Band minimum with Rashba spin–orbit coupling and a Zeeman term, in a hexagonal lattice with plane group p3m1

A spin-½ particle in the infinite plane has H = p² + p₁σy − p₂σx + 0.2 σz + V, where p₁ and p₂ are the components of −i∇ along ∇x and across it (on the side of ∇y), and

V = 0.2 C₁ + 0.3 C₂ + 0.1 C₃ − 0.2 C₄
C₁ = cos x + cos y + cos(x − y)
C₂ = sin x − sin y − sin(x − y)
C₃ = cos 2x + cos 2y + cos(2x − 2y)
C₄ = sin 2x − sin 2y − sin(2x − 2y)

The coordinates are the phases bᵢ·r of the cell's reciprocal basis, so ∇² = ∂x² + ∂x∂y + ∂y², with energies in units of ħ²b₁²/2m. Reciprocal vectors G = (h, j) have integer entries, and |G|² = h² + hj + j². Bound its least energy E₁ over all Bloch vectors.

Bounds are rounded outwards (lower ones down, upper ones up), and squared distances are rounded up. Percentages come from the printed numbers.

Term by term V ≥ −(0.2×3 + 0.3×3 + 0.1×3 + 0.2×3) = −2.4, and subdividing the cell proves V ≥ v = −1.75. First bound E₀, the least energy of p² + V, whose eigenfunction is positive and so fully symmetric.

function | t = p² | mean square
f₁ = 1 | 0 | 1
f₂ = cos x + cos y + cos(x − y) | 1 | 3/2
f₃ = sin x − sin y − sin(x − y) | 1 | 3/2
f₄ = cos(2x − y) + cos(x − 2y) + cos(x + y) | 3 | 3/2
f₅ = cos 2x + cos 2y + cos(2x − 2y) | 4 | 3/2
f₆ = sin 2x − sin 2y − sin(2x − 2y) | 4 | 3/2
f₇ = cos(3x − 2y) + cos(3x − y) + cos(2x − 3y) + cos(2x + y) + cos(x − 3y) + cos(x + 2y) | 7 | 3
f₈ = sin(3x − 2y) − sin(3x − y) + sin(2x − 3y) − sin(2x + y) − sin(x − 3y) + sin(x + 2y) | 7 | 3
f₉ = cos 3x + cos 3y + cos(3x − 3y) | 9 | 3/2
f₁₀ = sin 3x − sin 3y − sin(3x − 3y) | 9 | 3/2

C₁f₁ = f₂
C₂f₁ = f₃
C₃f₁ = f₅
C₄f₁ = f₆
Vf₁ = 0.2 f₂ + 0.3 f₃ + 0.1 f₅ − 0.2 f₆
C₁f₃ = −f₃ + (1/2) f₆
C₂f₃ = (3/2) f₁ − f₂ + f₄ − (1/2) f₅
C₃f₃ = −(1/2) f₃ + (1/2) f₈ + (1/2) f₁₀
C₄f₃ = (1/2) f₂ − f₄ + (1/2) f₇ − (1/2) f₉
Vf₃ = 0.45 f₁ − 0.4 f₂ − 0.25 f₃ + 0.5 f₄ − 0.15 f₅ + 0.1 f₆ − 0.1 f₇ + 0.05 f₈ + 0.1 f₉ + 0.05 f₁₀

Orthogonal to f₁ and f₃, p² + V ≥ t + v ≥ 1 − 1.75 = −0.75. So E = −0.983 is a lower bound if the Schur complement of p² + V − E on f₁ and f₃ is nonnegative. Each other function lowers that by at most the product of its couplings over t + v − E, which leaves [[a, b], [b, c]], with
a = 0.983 − 0.06/0.233 − 0.075/3.233 ≥ 0.7022
c = 2.5995 − 0.24/0.233 − 0.375/2.233 − 0.04875/3.233 − 0.0375/6.233 − 0.01875/8.233 ≥ 1.3781
|b| = |0.45 + 0.12/0.233 + 0.0525/3.233| ≤ 0.9813
As a > 0 and ac ≥ b², E₀ ≥ −0.983. From above, f₁ + u f₃ has energy (0.9 u + 1.125 u²)/(1 + 1.5 u²), and u = −0.33 gives E₀ ≤ −0.149. More functions give −0.3130 ≤ E₀ ≤ −0.3129.

Without V the least energy is min [p² − √(p² + 0.04)] = −0.29, so E₁ ≥ −2.040. Multiplying the minimizing spinor plane wave by that eigenfunction gives E₁ ≤ E₀ − 0.29 ≤ −0.602. Completing squares, H = (p₁ + 0.5σy)² + (p₂ − 0.5σx)² − 0.5 + 0.2σz + V. A gauge field, even a matrix one, can't bring the kinetic energy below that of the spinor's modulus, so this diamagnetic inequality gives E₁ ≥ E₀ − 0.5 − 0.2 ≥ −1.013. Or give a share s of p² to the spin terms and the rest to V, and add the two parts' least energies. These rows include the best of s = 0.1, 0.2, …, 0.9:

s | spin part ≥ | lattice part ≥ | E₁ ≥
0.3 | −0.846 | −0.455 | −1.301
0.5 | −0.520 | −0.602 | −1.122
0.7 | −0.386 | −0.817 | −1.203

V's symmetries, with the spin turned to match and time reversed for each reflection, leave 1/6 of the zone, a triangle with corners Γ = (0, 0), K′ = (2/3, −1/3) and K = (1/3, 1/3). Keep 146 spinor waves, and use H ≥ p² − |p| − 1.95 on the rest, with |p| ≥ |G| − max |k|, in a Schur complement at energy 0.4, to get a lower matrix. Cut the domain into cells, and let μ be the lower matrix's least eigenvalue at k, which is at most the lowest band there. For any point c, μ − |k − c|² is concave in k, so its least value at the corners bounds the whole cell. With rounded entries, eight triangles give E₁ ≥ −0.835:

corners | μ there | c | squared distance to c | least difference
Γ, (1/3, −1/6), (1/6, 1/6) | −0.793, −0.805, −0.805 | (0.19, 0) | 0.037, 0.025, 0.025 | −0.830
(1/6, 1/6), (1/3, −1/6), (1/3, 1/12) | −0.805, −0.805, −0.810 | (0.27, 0) | 0.022, 0.022, 0.017 | −0.827
(1/6, 1/6), (1/3, 1/12), K | −0.805, −0.810, −0.815 | (0.27, 0.25) | 0.027, 0.022, 0.017 | −0.832
(1/3, −1/6), (1/2, −1/4), (1/2, 0) | −0.805, −0.812, −0.812 | (0.44, −0.1) | 0.023, 0.018, 0.020 | −0.832
(1/3, −1/6), (1/2, 0), (1/3, 1/12) | −0.805, −0.812, −0.810 | (0.42, −0.08) | 0.023, 0.020, 0.021 | −0.832
(1/3, 1/12), (5/12, 1/6), K | −0.810, −0.814, −0.815 | (0.33, 0.22) | 0.019, 0.006, 0.014 | −0.829
(1/3, 1/12), (1/2, 0), (5/12, 1/6) | −0.810, −0.812, −0.814 | (0.42, 0.09) | 0.009, 0.008, 0.006 | −0.820
(1/2, −1/4), K′, (1/2, 0) | −0.812, −0.814, −0.812 | (0.59, −0.17) | 0.022, 0.021, 0.022 | −0.835

Ritz's value at K gives E₁ ≤ −0.814549. The slack is the distance to the best upper bound, as a share of E₀ − E₁ ≈ 0.502. Now bisect the worst cell repeatedly, each half keeping its parent's bound if that is better. Here the corner values and distances aren't rounded.

method | E₁ ≥ | slack | time
diamagnetic | −1.013 | 40% | –
sharing, s = 0.5 | −1.122 | 61% | –
one triangle | −0.919 | 21% | 20 ms
eight triangles | −0.834 | 3.9% | 0.2 s
30 triangles | −0.8175 | 0.59% | 0.8 s
120 triangles | −0.814572 | 0.0046% | 3.3 s

So −0.814572 ≤ E₁ ≤ −0.814549. At Γ the band is at least −0.793, so the minimum isn't there. The spin terms gain between 1.72 and 1.73 times what they do without V. At other couplings:

spin–orbit terms times | E₀ − E₁ | without V | a near-best k
0.5 | [0.258, 0.259] | 0.200 | (0, 0)
1 | [0.501, 0.502] | 0.290 | (0.33, 0.33)
1.5 | [0.882, 0.884] | 0.580 | (0.67, −0.33)